Building the Kantorovich potential of three electrons on 8 sites of a square lattice

A finite lattice model has three electrons, at most one per site. The sites are A (0,0), B (0,1), C (2,1), D (1,2), E (2,2), F (3,2), G (1,3), H (2,3):

  A
  B   C
    D E F
    G H

The screened pair energy 120 exp(−r/3)/r is rounded to w = 86, 53, 31, 25, 17, 13, 10 at squared distances r² = 1, 2, 4, 5, 8, 10, 13. The mean occupations are ρ = A 0.8, B 0.6, C 0.4, D 0.4, E 0.2, F 0.2, G 0.2, H 0.2. A plan is a mixture of configurations (lists of occupied sites) with these means, and V is the least mean repulsion of any plan. No quantum state with these occupations has less.

The pair energies are
   B  C  D  E  F  G  H
A 86 25 25 17 10 13 10
B    31 53 25 13 25 17
C       53 86 53 25 31
D          86 31 86 53
E             86 53 86
F                25 53
G                   86

Given any potential u on the sites, call a configuration's repulsion minus its sum of u its net energy. If c is the lowest of the 56 net energies, averaging gives V ≥ c + Σ u_i ρ_i. Start from the potential of ρ less the one unit of charge nearest the site (its own first), rounded: u = A 64, B 84, C 60, D 79, E 74, F 33, G 40, H 41. The lowest is ADF, with c = 66 − 64 − 79 − 33 = −110, so V ≥ −110 + 194.8 = 84.8.

If every lowest configuration has at most k electrons in a set S, but ρ(S) > k, raising u on S by δ gains δ(ρ(S) − k), until a fuller configuration ties. Each step scans many sets for an S with a large gain. It lists the configurations that are lowest, then one that ties with them soonest and its present net energy.
1. S = AB has ρ = 1.4 but gets 1 from ADF. ABE has 2 there, at 128 − 64 − 84 − 74 = −94, so δ = 16. Now u = (80, 100, 60, 79, 74, 33, 40, 41), c = −126, V ≥ 91.2.
2. S = ABCDG has ρ = 2.4 but gets 2 from ABE, ADF. BCG has 3 there, at 81 − 100 − 60 − 40 = −119, so δ = 7. Now u = (87, 107, 67, 86, 74, 33, 47, 41), c = −140, V ≥ 94.
3. S = ABDGH has ρ = 2.2 but gets 2 from ABE, ADF, BCG. ADH has 3 there, at 88 − 87 − 86 − 41 = −126, so δ = 14. Now u = (101, 121, 67, 100, 74, 33, 61, 55), c = −168, V ≥ 96.8.
4. S = ABCFH has ρ = 2.2 but gets 2 from ABE, ADF, ADH, BCG. ABH has 3 there, at 113 − 101 − 121 − 55 = −164, so δ = 4. Now u = (105, 125, 71, 100, 74, 37, 61, 59), c = −176, V ≥ 97.6.
5. S = ABCD has ρ = 2.2 but gets 2 from ABE, ABH, ADF, ADH, BCG, BCH. ACD has 3 there, at 103 − 105 − 71 − 100 = −173, so δ = 3. Now u = (108, 128, 74, 103, 74, 37, 61, 59), c = −182, V ≥ 98.2.

The lowest configurations can now be mixed into ρ, and such a plan attains the bound:
probability | configuration | repulsion | sum of u
0.2 | ABE | 86 + 17 + 25 = 128 | 310
0.2 | ABH | 86 + 10 + 17 = 113 | 295
0.2 | ACD | 25 + 25 + 53 = 103 | 285
0.2 | ADF | 25 + 10 + 31 = 66 | 248
0.2 | BCG | 31 + 25 + 25 = 81 | 263
Hence V = 0.2·128 + 0.2·113 + 0.2·103 + 0.2·66 + 0.2·81 = 98.2, which is 56.96 below the mean field, Σ_{i<j} w_ij ρ_i ρ_j = 155.16. Relative to that 56.96, the gap was 24% initially, 12% after step 1, 2.5% after step 3 and 1.1% after step 4.

A state with this density exceeds V by its mean net energy above c. The next configurations are ACG (2 above), ABD (7 above), ACH (7 above), ABG (9 above), BDF (11 above) and ABC (14 above), which ties with one other. So any state with this density, quantum or classical, whose repulsion is at most 98.4 has at least 90% of its probability on the seven lowest ones.